Li²⁺ in a narrow cone: Temple and Lehmann bounds

In atomic units, H = −½∇² − 3/r acts in the 3D continuum region r < 2, cos θ > √(3/5), with ψ = 0 at r = 2 and ψ = 0 on the cone. Enclose E, the lowest level with the angular factor 5cos³θ − 3cos θ. Levels are counted within that sector.

Bounds, including intermediate ones, are rounded outwards (lower ones down, upper ones up). Gaps and percentages come from the printed numbers.

If E < ρ ≤ E₂, the second level, then (H − E)(H − ρ) ≥ 0. That gives Temple's E ≥ ⟨H⟩ − variance/(ρ − ⟨H⟩) whenever ⟨H⟩ < ρ. Removing the wall at r = 2 lowers every level, to the Coulomb level n = 3 + 2 = 5, so E₂ ≥ −3²/(2·5²) = −0.1800. A share 0.14 of the kinetic energy holds −3/r above its level n = 4, −(9/32)/0.14. The other 0.86 sees the empty cavity, whose second level exceeds 13.56, so E₂ ≥ 0.86·13.56 − (9/32)/0.14 ≥ 9.652. The tangent 3/r ≤ (13/8)/r² + 18/13 turns the empty cavity's Bessel order 7/2 into 3. That function's second positive zero exceeds 9.761, so E₂ ≥ 9.761²/8 − 18/13 ≥ 10.52. Rounding down, take ρ = 10.5.

The angular factor is an eigenfunction of the angular Laplacian with eigenvalue −12. Put r = 2x and write the radial function as r³ f(x). On 0 < x < 1,
  Hf = [−x f″ − 8f′ − 12f]/(8x).
The measure is x⁸ dx, and f needs f(1) = 0. The first three basis functions are
  f₁ = 1 − x,  Hf₁ = −(1/2)/x + 3/2
  f₂ = x − x²,  Hf₂ = −1/x + 3/4 + (3/2)x
  f₃ = x² − x³,  Hf₃ = −9/4 + (9/4)x + (3/2)x²
i, j | ⟨fᵢ, fⱼ⟩ | ⟨fᵢ, Hfⱼ⟩ | ⟨Hfᵢ, Hfⱼ⟩
1, 1 | 1/495 | 7/720 | 11/112
1, 2 | 1/660 | 4/495 | 697/6720
2, 2 | 1/858 | 7/990 | 527/4620
1, 3 | 1/858 | 3/440 | 379/3520
2, 3 | 1/1092 | 71/11440 | 107/880
3, 3 | 1/1365 | 45/8008 | 189/1430

Alone, f₁ has ⟨H⟩ = 77/16 ≈ 4.813 and variance 25.456. Subtracting 25.456/5.687 ≈ 4.48 gives E ≥ 0.33.
The 2×2 secular equation 6ε² − 115ε + 351 = 0 has roots 3.8093 and 15.358 (rounded up), so E ≤ 3.8093. Lehmann's vector, which maximizes the Temple bound, is near
  f = 11f₁ − 9f₂ = 11 − 20x + 9x²,
  Hf = (7/2)/x + 39/4 − (27/2)x,
with ⟨H⟩ = 15353/4000 ≈ 3.83825 and variance 0.3755. Subtracting 0.3755/6.662 ≈ 0.05636 gives E ≥ 3.7818.
The 3×3 secular equation 768ε³ − 36400ε² + 399672ε − 1034397 = 0 has roots 3.7944, 10.833 and 32.770 (rounded up), so E ≤ 3.7944. Lehmann's vector is near
  f = 10f₁ − 14f₂ + 5f₃ = 10 − 24x + 19x² − 5x³,
  Hf = 9/x − 27/4 − (39/4)x + (15/2)x²,
with ⟨H⟩ = 17613/4640 ≈ 3.795905 and variance 0.02505. Subtracting 0.02505/6.704 ≈ 0.003737 gives E ≥ 3.79216.

More polynomials close the gap, which is given relative to Δ = E₂ − E ≈ 6.95:
functions | Ritz upper | Temple with Ritz's vector | Lehmann lower | gap/Δ | seconds
1 | 4.9 | 0.3 | 0.3 | 0.66 | 0.001
2 | 3.810 | 3.653 | 3.781 | 0.0042 | 0.002
3 | 3.7944 | 3.7884 | 3.7922 | 3.2e-4 | 0.003
4 | 3.79363 | 3.79265 | 3.79340 | 3.3e-5 | 0.005
6 | 3.79358512 | 3.79358408 | 3.79358476 | 5.2e-8 | 0.007

The lower bound that each floor gives, with three functions (the last is min Hψ/ψ for a polynomial with one node):
floor | ρ | Lehmann
free atom | −0.18 | no bound
shared kinetic energy | 9.652 | 3.79167
inverse-square tangent | 10.52 | 3.79226
local energy | 10.73 | 3.79246
At ρ = 10.5, raising the lower bound from 3.7922 to 3.79358476 closes 63% of the 3-function gap.

Local-energy bounds on the same level with ∂ψ/∂r = −σψ at r = 2:
σ | lower | upper
0 | 0.7322 | 0.7323
0.5 | 1.2318 | 1.2319
5 | 2.9271 | 2.9272
∞ (ψ = 0) | 3.7935 | 3.7936